Three proposed lower bounds for I⁴¹⁺

In atomic units and in the continuum, twelve electrons around a fixed charge 53 have H = Σ (pᵢ²/2 − 53/rᵢ) + Σ 1/rᵢⱼ, with 66 pairs. E is the lowest energy.
Test these claims.
(a) The repulsion is at least the Hartree energy, and so at least its tangent at a cloud with potential 12(1/r − 20/(e^(20r) − 1)), whose self-energy is below 12²·20/7. The screened levels sum to at least −5044.4, so E ≥ −5044.4 − 12²·20/7.
(b) The shells hold 2, 8, 2. Drop the repulsion within each shell, and let the lower shells screen the nucleus: E ≥ −2·53²/2 − 8·51²/8 − 2·43²/18.
(c) The shells hold 2, 8, 2. Each electron is screened by those in lower shells and by half of the others in its own, so E ≥ −2·52.5²/2 − 8·47.5²/8 − 2·42.5²/18.

Final and intermediate bounds are rounded outwards (lower ones down, upper ones up) unless marked otherwise, with their coefficients rounded in the safe direction. The gap comes from the printed bounds.

1. A trial state. For this bound, take the filling 1s² 2p⁶ 2s² 3d², which needn't be the atom's own. Average over determinants and drop exchange. By Newton's theorem each pair repels by at most ⟨1/r⟩ of its later member, so each subshell sees a point charge Z* and can be hydrogenic. Within a nodeless one there is a further factor 1 − C(4n, 2n)/16ⁿ, at most 5/8 for 1s, 0.73 for 2p and 0.78 for 3d. Some combination of hydrogenic 1s and 2s is orthogonal to the 1s already chosen, and serves as 2s with energy at most −Z*²/8.
1s²: Z* = 53 − 5/16 = 52.6875, energy −2·52.6875²/2 ≤ −2775
2p⁶: Z* = 53 − 2 − 2.5·0.73 = 49.175, energy −6·49.175²/8 ≤ −1813
2s²: Z* = 53 − 8 − 0.5 = 44.5, energy −2·44.5²/8 ≤ −495
3d²: Z* = 53 − 10 − 0.5·0.78 = 42.61, energy −2·42.61²/18 ≤ −201
The sum gives E ≤ −5284.

2. A bound that holds. The bare shells give −(2809/2)·(2 + 8/4 + 2/9) ≥ −5931. Let v = δ/(e^(δr) − 1). Lowering the centrifugal 1/r² to v² + δv makes −53v solvable (Eckart), with levels −(53/n − nδ/2)²/2 for all ℓ < n. Once n²δ ≥ 106 a level counts as 0, which is higher. Their filled sum is at least
S = −(53 − δ/2)² − 4(53/2 − δ)² = −5618 + 265δ − 17δ²/4, if δ ≥ 106/9, which unbinds n = 3 and leaves 2 of the 12 at zero energy.
A cloud with potential Q(1/r − v) turns p²/2 − 53/r into Q/53 of the screened operator plus 1 − Q/53 of the bare one, and each is filled separately. The kernel (1 − e^(−μr))/r < 1/r is positive definite, and completing its square about a potential u(r)/r with u(0) = 0 gives Σ 1/rᵢⱼ ≥ Σ u(rᵢ)/rᵢ − ½∫(u′² + u″²/μ²)dr − 6μ. For u = Q(1 − rv) the integral term is Q²(δ + δ³/(5μ²))(15 − π²)/36, and (15 − π²)/36 < 1/7. The rows show the best Q from a scan of integers, and one other.
Q = 12, μ = 1.1δ: E ≥ (12/53)S − (41/53)·5931 − (144/7 + 144/(35·1.1²) + 12·1.1/2)δ ≥ −5861 + 29.42δ − 0.9623δ², at least −5637 for δ = 15.
Q = 13, μ = 1.2δ: E ≥ (13/53)S − (40/53)·5931 − (169/7 + 169/(35·1.2²) + 12·1.2/2)δ ≥ −5855 + 30.30δ − 1.043δ², at least −5636 for δ = 15.

3. The claims.
(a) comes to about −5456, which the bounds here don't decide. The argument fails. The Hartree energy counts 12²/2 pairs where there are 66, and knows nothing of exchange or correlation. Step 2 pays for that through μ.
(b) comes to about −5615, which the bounds here don't decide. The argument fails. A point charge at the nucleus can repel more than the electron that it stands for: 1/r₁₂ ≥ 1/r₂ fails whenever electron 1 is on the far side.
(c) comes to −5214 (rounded down), and is false: the trial state lies at least 70 below it. Newton's theorem makes that the most screening, not the least, so the number is an upper bound.

Result: −5636 ≤ E ≤ −5284. The gap is 6.7% of the trial state's total binding, 5284.